Is there a gap in a chain of 4 species with biased exchange?

Each site of an infinite chain has the states |0⟩, |1⟩, |2⟩, |3⟩, and H = Σhᵢ, where hᵢ acts on 2 consecutive sites as P₁ + P₂ + P₃ + P₄ + P₅, with orthogonal projectors on
P₁: |01⟩ − 3|10⟩
P₂: 2|02⟩ − 3|20⟩
P₃: |03⟩ − 3|30⟩
P₄: |12⟩ − 4|21⟩
P₅: 2|13⟩ − 3|31⟩
Bound Δ, the infimum of the positive spectrum over all finite defects and domain walls between zero-energy states.

All bounds are rounded outwards (lower ones down, upper ones up). The percentage width comes from the printed bounds, as does the factor after “at least”, which is rounded down.

The moves conserve the counts N(1), N(2) and N(3). Up to period 3, the repeating patterns on which no term acts are 0, 1, 2, 3, 23, 223 and 233.

Upper bounds. H maps a finite defect in such patterns only to other shapes and positions of it, and any positive level among these is at least Δ (z is the Bloch phase per step, tried at ±1). A search of hundreds of defects for low levels gave these examples:
- …111 2 111… only hops, in steps of 1. On it 17H = 17 − 4z − 4z⁻¹. At z = 1 this is 9/17.
- …000 1 000… only hops, in steps of 1. On it 10H = 10 − 3z − 3z⁻¹. At z = 1 this is 2/5.
- …000 2 000… only hops, in steps of 1. On it 13H = 13 − 6z − 6z⁻¹. At z = 1 this is 1/13.

On 3 sites, h₁+h₂ splits the strings on which it acts into connected classes. Those with the lowest nonzero levels are:
001 010 100 (and 3 more with this spectrum): [[1,−3,0], [−3,10,−3], [0,−3,9]]/10, eigenvalues 0, 7/10, 13/10
002 020 200 (and 3 more with this spectrum): [[4,−6,0], [−6,13,−6], [0,−6,9]]/13, eigenvalues 0, 7/13, 19/13
012 021 102 120 201 210: [[351,−520,−663,0,0,0], [−520,2760,0,0,−1020,0], [−663,0,2669,−1020,0,0], [0,0,−1020,1660,0,−520], [0,−1020,0,0,1751,−663], [0,0,0,−520,−663,4069]]/2210, characteristic polynomial x(x − 2)(34x² − 68x + 25)², eigenvalues 0, (34 − 3√34)/34 (×2), (34 + 3√34)/34 (×2), 2
013 031 103 130 301 310: [[53,−60,−39,0,0,0], [−60,103,0,0,−39,0], [−39,0,130,−39,0,0], [0,0,−39,157,0,−60], [0,−39,0,0,130,−39], [0,0,0,−60,−39,207]]/130, eigenvalues 0, 7/10 (×2), 13/10 (×2), 2
032 302 320: [[13,−39,0], [−39,157,−60], [0,−60,90]]/130, characteristic polynomial x(65x² − 130x + 47), eigenvalues 0, (65 − 3√130)/65, (65 + 3√130)/65
123 213 231: [[13,−52,0], [−52,276,−102], [0,−102,153]]/221, characteristic polynomial x(221x² − 442x + 157), eigenvalues 0, 0.462, 1.54

A short certificate, checked exactly, is M = {h₁,h₂} + ΣᵢΣ_P aᵢ(P) Pᵢ ≥ 0, where h = ΣP:
projector | a₁, a₂ | 1 − Σa
P₁, P₃ | 0.8, 0.16 | 0.04
P₂ | 0.6, 0.36 | 0.04
P₄ | 0.49, 0.47 | 0.04
P₅ | 0.35, 0.61 | 0.04
The anticommutators have total weight 1 at distance 1, as in H², and farther terms commute and have products ≥ 0. So the translates of M add up to at most H² − 0.04H, and Δ ≥ 0.04.

Lower bounds. Let εₘ be the least nonzero level of m consecutive terms with open ends. Terms more than 1 apart commute, so their products are ≥ 0, and ‖h‖ ≤ 1. Squaring the block and adding its translates, as Knabe did, then gives Δ ≥ (mεₘ − 1)/(m − 1), which no length below makes positive. Gosset and Mozgunov's weights j(m + 1 − j) on the terms give (35/32)(ε₅ − 1/7) at m = 5. More flexibly, a semidefinite program makes Σᵢⱼhᵢhⱼ/(m − |i − j|) − γΣhᵢ/m + Y⊗1 − 1⊗Y ≥ 0 on the block, where Y acts on the excited states of m − 1 terms, within each class of strings that they connect. Over all translates Y cancels and only distant products are missing, so H² ≥ γH and Δ ≥ γ.
m | largest matrix | εₘ ≥ | in the class of | Gosset–Mozgunov | unknowns in Y | γ | seconds
2 | 6 | 0.4618 | 123 | none | 5 | 0.0461 | 0.04
3 | 12 | 0.2910 | 1233 | none | 72 | 0.0730 | 0.1
4 | 30 | 0.2155 | 12333 | 0.0184 | 795 | 0.07646 | 0.6
5 | 90 | 0.1749 | 123333 | 0.0350 | 8180 | 0.076903 | 115

What mattered at m = 4. Each version of that inequality is limited by a worst block state (uncertified), whose products at distance 0, 1, … add up to about the best γ, in units of its energy. With Y = 0 it has 18, 39, 32, 11% of its energy on successive terms, whereas Y forces equal shares.
version | % of its energy in the leading parts of h | products by distance | γ
Y = 0 | P₅: 82, P₄: 18 | 1.000, −1.046, ≈0, ≈0 | none
no products beyond distance 1 | P₅: 41, P₂: 39, P₄: 19, P₁: 1, the rest: <1 | 1.0000, −0.9417 | 0.0583
full | P₅: 48, P₂: 48, P₄: 4, the rest: <1 | 1.0000, −0.9259, 0.0018, 0.0006 | 0.07646

So 0.076903 ≤ Δ ≤ 1/13, a width of 0.026% of the upper bound. The level ε₅ exceeds Δ by a factor of at least 2.2.